A lower bound worked in full for 1H-1,2,4-triazole (C₂H₃N₃), (4e, 4o)

The model geometry is planar Cs, with these bond lengths in Å: C1–N1 1.35; C1–N3 1.31; C2–N1 1.31; C2–N2 1.35; N2–N3 1.34; C1–H1 1.07; C2–H2 1.07; N2–H3 1.01. Angles: N3–C1–N1 114°, C2–N1–C1 104°, H1–C1–N1 123°, H2–C2–N1 126°, H3–N2–N3 121°. H is the Coulomb Hamiltonian of 4 electrons in the 4 natural orbitals of a ¹A′ CASSCF/cc-pVDZ solution, with 16 inner orbitals (14 a′, 2 a″) kept full.

Orbitals (Cs labels; main atomic weights):
1 (a′): σ(C1–N3); N3 2p 52%, C1 2p 30%
2 (a″): π(C1–N3); N3 2p 55%, C1 2p 38%
3 (a″): π*(C1–N3); C1 2p 44%, N3 2p 38%
4 (a′): σ*(C1–N3); C1 2p 30%, N3 2p 27%, C1 2s 23%

With E_pq = Σ_σ a†_pσ a_qσ, and leaving out the constant energy of the nuclei and inner orbitals, H = Σ h_pq E_pq + ½ Σ (pq|rs)(E_pq E_rs − δ_qr E_ps). The integrals below, rounded to whole millihartrees (mEh), define this finite model, whose lower bounds say nothing about the continuum. Those not related to them by permutation symmetry are zero.
h₁₁ = −2603, h₂₂ = −1940, h₃₃ = −1582, h₄₄ = −1434, h₁₄ = 143, h₂₃ = 194
(11|11) = 765, (22|22) = 484, (33|33) = 528, (44|44) = 774, (11|22) = 539, (11|33) = 545, (11|44) = 742, (22|33) = 492, (22|44) = 548, (33|44) = 578
(12|12) = 47, (13|13) = 19, (14|14) = 181, (23|23) = 147, (24|24) = 31, (34|34) = 47
(11|14) = −55, (11|23) = −65, (12|13) = −3, (12|24) = −1, (12|34) = 42, (13|24) = 23, (13|34) = −2, (14|22) = −44, (14|23) = 128, (14|33) = −42, (14|44) = −50, (22|23) = −67, (23|33) = −64, (23|44) = −59

Enclose its lowest singlet energy E by a trial state and a certificate short enough to check.

Energy bounds are rounded outwards (lower ones down, upper ones up), and floors on eigenvalues and the certificate's constant are rounded down. Gaps come from the printed energies.

The determinant Φ with occupations |2200⟩ has E₀ = 2h₁₁ + 2h₂₂ + (11|11) + (22|22) + 4(11|22) − 2(12|12) = −5775. These orthogonal functions have its spin:
E₃₂E₄₁Φ, with squared norm 4 and coupling to Φ −2(13|24) + 4(14|23) = 466
E₃₂²Φ/2, with coupling to Φ (23|23) = 147, lies −2h₂₂ + 2h₃₃ − (22|22) + (33|33) − 4(11|22) + 4(11|33) + 2(12|12) − 2(13|13) = 840 above it
E₄₁²Φ/2, with coupling to Φ (14|14) = 181
E₃₁²E₄₂²Φ/4, with coupling to Φ 0
On Φ and these, H − E₀ has the lower triangle [0; 466, 7664; 147, 428, 840; 181, 428, 0, 2415; 0, 466, 181, 147, 3263]. The coefficients 1, −0.05, −0.14, −0.07, 0.02 give E ≤ −5775 − 57.7065/1.0349 ≤ −5830.76. Full CI, which is numerically exact, gives E ≤ −5833.267, so the correlation energy E₀ − E is 58.267 mEh.

On 4 electrons, H is a sum over pairs of K = (h + h′)/3 + v, where h and h′ act on the pair's two electrons and v is their repulsion. A singlet has on average 3 singlet and 3 triplet pairs. Each costs at least K's lowest eigenvalue for its spin (the D condition). The normalized pair 11 has 2×(−2603)/3 + 765 = −970.3, and 12 has (−2603 − 1940)/3 + 539 ± 47. Here are K's blocks, as rounded lower triangles, each with a floor on its eigenvalues that was proved by exact elimination.
Singlet 11, 14, 22, 23, 33, 44: [−970.3; −10.4, −422.7; 47.0, −1.4, −809.3; −4.2, 65.0, −3.3, −535.0; 19.0, −2.8, 147.0, 0.9, −526.7; 181.0, −3.3, 31.0, 0, 47.0, −182.0] ≥ −1018.5
Singlet 12, 13, 24, 34: [−928.3; −3.3, −831.0; 2.7, 170.0, −545.7; 151.0, 3.7, 5.7, −380.3] ≥ −967.6
Triplet 12, 13, 24, 34: [−1022.3; 2.7, −869.0; −4.7, −86.0, −607.7; −105.0, −7.7, 5.7, −474.3] ≥ −1041.8
Triplet 14, 23: [−784.7; 19.0, −829.0] ≥ −836.1
So E ≥ −3×1018.5 − 3×1041.8 = −6180.9, a gap of 597% of the correlation energy.

Holes give the Q condition. The full shell has the Fock elements F₁₁ = −2603 + 765 + 2×539 − 47 + 2×545 − 19 + 2×742 − 181 = 1567, F₂₂ = −1940 + 484 + 2×539 − 47 + 2×492 − 147 + 2×548 − 31 = 1477, F₃₃ = −1582 + 528 + 2×545 − 19 + 2×492 − 147 + 2×578 − 47 = 1963, F₄₄ = −1434 + 774 + 2×742 − 181 + 2×548 − 31 + 2×578 − 47 = 2817, F₁₄ = −131 and F₂₃ = −182, and the energy tr(h + F) = 265. Its 4 holes have −F for h and the same repulsion, and form 3 singlet and 3 triplet pairs.
Singlet 11, 14, 22, 23, 33, 44: [−279.7; −16.0, −538.3; 47.0, −1.4, −500.7; −4.2, 65.0, −9.0, −507.7; 19.0, −2.8, 147.0, −4.7, −780.7; 181.0, −9.0, 31.0, 0, 47.0, −1104.0] ≥ −1147.0
Singlet 12, 13, 24, 34: [−428.7; −7.3, −612.7; −1.3, 170.0, −852.3; 151.0, −0.3, 1.7, −968.3] ≥ −1007.8
Triplet 12, 13, 24, 34: [−522.7; −1.3, −650.7; −0.7, −86.0, −914.3; −105.0, −3.7, 1.7, −1062.3] ≥ −1082.1
Triplet 14, 23: [−900.3; 19.0, −801.7] ≥ −903.9
So E ≥ 265 − 3×1147.0 − 3×1082.1 = −6422.3, a gap of 1011%.

Subtracting squares first does better. Let γ_pq = ⟨E_pq⟩ and Γ_pq,rs = Σ_στ ⟨a†_pσ a†_qτ a_sτ a_rσ⟩ = Γ_qp,sr = Γ_rs,pq in a real state, so that ⟨H⟩ = Σ h_pq γ_pq + ½ Σ (pr|qs) Γ_pq,rs. ‖B‖² is ⟨B†B⟩ summed over any spin components, P†_pq = a†_p↑a†_q↓ + a†_q↑a†_p↓ (one term if p = q), T†_pq creates a normalized triplet pair, and σ_pq = a†_p σ a_q with Pauli's matrices.
s₁ = ‖T†₁₄‖² = 3 − 1.5γ₁₁ − 1.5γ₄₄ + 0.5Γ₁₄,₁₄ − 0.5Γ₁₄,₄₁
s₂ = ‖E₁₄ + 0.42E₂₃ + 0.17E₃₂ + 0.12E₄₁‖² = 0.0144γ₁₁ + 0.0289γ₂₂ + 0.1764γ₃₃ + γ₄₄ + 1.0144Γ₁₄,₄₁ + 0.2053Γ₂₃,₃₂ + 0.24Γ₁₁,₄₄ + 0.4408Γ₁₂,₄₃ + 0.8808Γ₁₃,₄₂ + 0.1428Γ₂₂,₃₃
s₃ = ‖P†₁₁ + 0.24P†₂₂ + 0.09P†₄₄ + 0.06P†₃₃‖² = 1.0693 − γ₁₁ − 0.0576γ₂₂ − 0.0036γ₃₃ − 0.0081γ₄₄ + 0.5Γ₁₁,₁₁ + 0.0288Γ₂₂,₂₂ + 0.0018Γ₃₃,₃₃ + 0.00405Γ₄₄,₄₄ + 0.24Γ₁₁,₂₂ + 0.06Γ₁₁,₃₃ + 0.09Γ₁₁,₄₄ + 0.0144Γ₂₂,₃₃ + 0.0216Γ₂₂,₄₄ + 0.0054Γ₃₃,₄₄
s₄ = ‖E₁₂ + 0.71E₄₃ − 0.12E₁₃‖² = γ₂₂ + 0.5185γ₃₃ − 0.24γ₂₃ + Γ₁₂,₂₁ + 0.0144Γ₁₃,₃₁ + 0.5041Γ₃₄,₄₃ − 0.24Γ₁₂,₃₁ + 1.42Γ₁₃,₂₄ − 0.1704Γ₁₃,₃₄
s₅ = ‖σ₁₄ + 0.98σ₂₃ − 0.18σ₃₂ − 0.11σ₄₁‖² = 0.0363γ₁₁ + 0.0972γ₂₂ + 2.8812γ₃₃ + 3γ₄₄ − 2.0242Γ₁₄,₁₄ − 1.0121Γ₁₄,₄₁ − 1.9856Γ₂₃,₂₃ − 0.9928Γ₂₃,₃₂ + 0.66Γ₁₁,₄₄ + 1.1512Γ₁₂,₃₄ + 0.5756Γ₁₂,₄₃ − 3.9992Γ₁₃,₂₄ − 1.9996Γ₁₃,₄₂ + 1.0584Γ₂₂,₃₃
s₆ = ‖E₂₃ − 0.44E₁₄ + 0.1E₃₂ + 0.07E₄₁‖² = 0.0049γ₁₁ + 0.01γ₂₂ + γ₃₃ + 0.1936γ₄₄ + 0.1985Γ₁₄,₄₁ + 1.01Γ₂₃,₃₂ − 0.0616Γ₁₁,₄₄ + 0.052Γ₁₂,₄₃ − 0.866Γ₁₃,₄₂ + 0.2Γ₂₂,₃₃
s₇ = ‖E₁₃ + 0.11E₁₂ + 0.01E₄₃‖² = 0.0121γ₂₂ + 1.0001γ₃₃ + 0.22γ₂₃ + 0.0121Γ₁₂,₂₁ + Γ₁₃,₃₁ + 0.0001Γ₃₄,₄₃ + 0.22Γ₁₂,₃₁ + 0.0022Γ₁₃,₂₄ + 0.02Γ₁₃,₃₄
s₈ = ‖P†₁₁ − 0.85P†₁₄ − 0.33P†₂₃‖² = 2.6628 − 1.7225γ₁₁ − 0.1089γ₂₂ − 0.1089γ₃₃ − 0.7225γ₄₄ + 1.7γ₁₄ + 0.5Γ₁₁,₁₁ + 0.7225Γ₁₄,₁₄ + 0.7225Γ₁₄,₄₁ + 0.1089Γ₂₃,₂₃ + 0.1089Γ₂₃,₃₂ − 1.7Γ₁₁,₁₄ − 0.66Γ₁₁,₂₃ + 0.561Γ₁₄,₂₃ + 0.561Γ₁₄,₃₂
s₉ = ‖P†₂₂ − 0.25P†₁₁ + 0.14P†₃₃ + 0.02P†₄₄‖² = 1.0825 − 0.0625γ₁₁ − γ₂₂ − 0.0196γ₃₃ − 0.0004γ₄₄ + 0.03125Γ₁₁,₁₁ + 0.5Γ₂₂,₂₂ + 0.0098Γ₃₃,₃₃ + 0.0002Γ₄₄,₄₄ − 0.25Γ₁₁,₂₂ − 0.035Γ₁₁,₃₃ − 0.005Γ₁₁,₄₄ + 0.14Γ₂₂,₃₃ + 0.02Γ₂₂,₄₄ + 0.0028Γ₃₃,₄₄

In ⟨H⟩ − 130s₁ − 483s₂ − 240s₃ − 122.8s₄ − 24s₅ − 125s₆ − 94.2s₇ − 15.3s₈ − 51s₉, these coefficients change:
constant: −3×130 − 1.0693×240 − 2.6628×15.3 − 1.0825×51 ≥ −742.59
γ₁₁: −2603 + 1.5×130 − 0.0144×483 + 240 − 0.0363×24 − 0.0049×125 + 1.7225×15.3 + 0.0625×51 ≈ −2146.9
γ₂₂: −1940 − 0.0289×483 + 0.0576×240 − 122.8 − 0.0972×24 − 0.01×125 − 0.0121×94.2 + 0.1089×15.3 + 51 ≈ −2014.99
γ₃₃: −1582 − 0.1764×483 + 0.0036×240 − 0.5185×122.8 − 2.8812×24 − 125 − 1.0001×94.2 + 0.1089×15.3 + 0.0196×51 ≈ −2015.7
γ₄₄: −1434 + 1.5×130 − 483 + 0.0081×240 − 3×24 − 0.1936×125 + 0.7225×15.3 + 0.0004×51 ≈ −1805.18
γ₁₄: 286 − 1.7×15.3 = 259.99
γ₂₃: 388 + 0.24×122.8 − 0.22×94.2 ≈ 396.75
Γ₁₁,₁₁: 382.5 − 0.5×240 − 0.5×15.3 − 0.03125×51 ≈ 253.26
Γ₁₂,₂₁: 47 − 122.8 − 0.0121×94.2 ≈ −76.94
Γ₁₃,₃₁: 19 − 0.0144×122.8 − 94.2 ≈ −76.97
Γ₁₄,₁₄: 742 − 0.5×130 + 2.0242×24 − 0.7225×15.3 ≈ 714.53
Γ₁₄,₄₁: 181 + 0.5×130 − 1.0144×483 + 1.0121×24 − 0.1985×125 − 0.7225×15.3 ≈ −255.53
Γ₂₂,₂₂: 242 − 0.0288×240 − 0.5×51 ≈ 209.59
Γ₂₃,₂₃: 492 + 1.9856×24 − 0.1089×15.3 ≈ 537.99
Γ₂₃,₃₂: 147 − 0.2053×483 + 0.9928×24 − 1.01×125 − 0.1089×15.3 ≈ −56.25
Γ₃₃,₃₃: 264 − 0.0018×240 − 0.0098×51 ≈ 263.07
Γ₃₄,₄₃: 47 − 0.5041×122.8 − 0.0001×94.2 ≈ −14.91
Γ₄₄,₄₄: 387 − 0.00405×240 − 0.0002×51 ≈ 386.02
Γ₁₁,₁₄: −110 + 1.7×15.3 = −83.99
Γ₁₁,₂₂: 47 − 0.24×240 + 0.25×51 = 2.15
Γ₁₁,₂₃: −6 + 0.66×15.3 ≈ 4.1
Γ₁₁,₃₃: 19 − 0.06×240 + 0.035×51 ≈ 6.39
Γ₁₁,₄₄: 181 − 0.24×483 − 0.09×240 − 0.66×24 + 0.0616×125 + 0.005×51 ≈ 35.6
Γ₁₂,₃₁: −6 + 0.24×122.8 − 0.22×94.2 ≈ 2.75
Γ₁₂,₃₄: 46 − 1.1512×24 ≈ 18.37
Γ₁₂,₄₃: 256 − 0.4408×483 − 0.5756×24 − 0.052×125 ≈ 22.78
Γ₁₃,₂₄: 84 − 1.42×122.8 + 3.9992×24 − 0.0022×94.2 ≈ 5.4
Γ₁₃,₃₄: −4 + 0.1704×122.8 − 0.02×94.2 ≈ 15.04
Γ₁₃,₄₂: 256 − 0.8808×483 + 1.9996×24 + 0.866×125 ≈ −13.19
Γ₁₄,₂₃: 84 − 0.561×15.3 ≈ 75.42
Γ₁₄,₃₂: 46 − 0.561×15.3 ≈ 37.42
Γ₂₂,₃₃: 147 − 0.1428×483 − 0.0144×240 − 1.0584×24 − 0.2×125 − 0.14×51 = 17.03
Γ₂₂,₄₄: 31 − 0.0216×240 − 0.02×51 ≈ 24.8
Γ₃₃,₄₄: 47 − 0.0054×240 − 0.0028×51 ≈ 45.56
Sharing each, unrounded, among its equal moments gives new integrals, and a new K.
Singlet 11, 14, 22, 23, 33, 44: [−924.75; 1.89, −858.36; 2.15, −1.41, −924.15; 2.90, 56.42, −1.24, −861.82; 6.39, −2.83, 17.03, 3.00, −817.66; 35.60, −9.43, 24.80, 0, 45.56, −431.42] ≥ −927.53
Singlet 12, 13, 24, 34: [−925.24; 2.50, −919.50; −1.67, −3.89, −694.39; 20.58, 8.85, 7.12, −710.54] ≥ −927.56
Triplet 12, 13, 24, 34: [−771.36; −0.25, −765.56; −0.33, 9.29, −756.39; −2.20, 6.19, 7.12, −680.71] ≥ −771.42
Triplet 14, 23: [−347.30; 19.00, −749.33] ≥ −750.23
So E ≥ −742.59 − 3×927.56 − 3×771.42 = −5839.53, a gap of 11%, and with the short trial state −5839.53 ≤ E ≤ −5830.76.

What each square buys, with the weights optimized afresh each time:
square | E ≥ with those up to it | E ≥ with all but it
s₁ | −6050 | −5926.2
s₂ | −5952.8 | −5974.1
s₃ | −5922.5 | −5925.9
s₄ | −5854.4 | −5908.3
s₅ | −5847.9 | −5847.6
s₆ | −5845.1 | −5845.1
s₇ | −5843.7 | −5845.1
s₈ | −5841.0 | −5842.7
s₉ | −5839.4 | −5841.0

A semidefinite program over all squares of aa, a†a† and a†a (DQG) certifies −5834.466 (a gap of 2.1%, in 0.02 s). Adding T1 and T2′, the sums of two squares of cubic operators whose three-electron terms cancel, gives −5833.307 (a gap of 0.069%, in 0.06 s).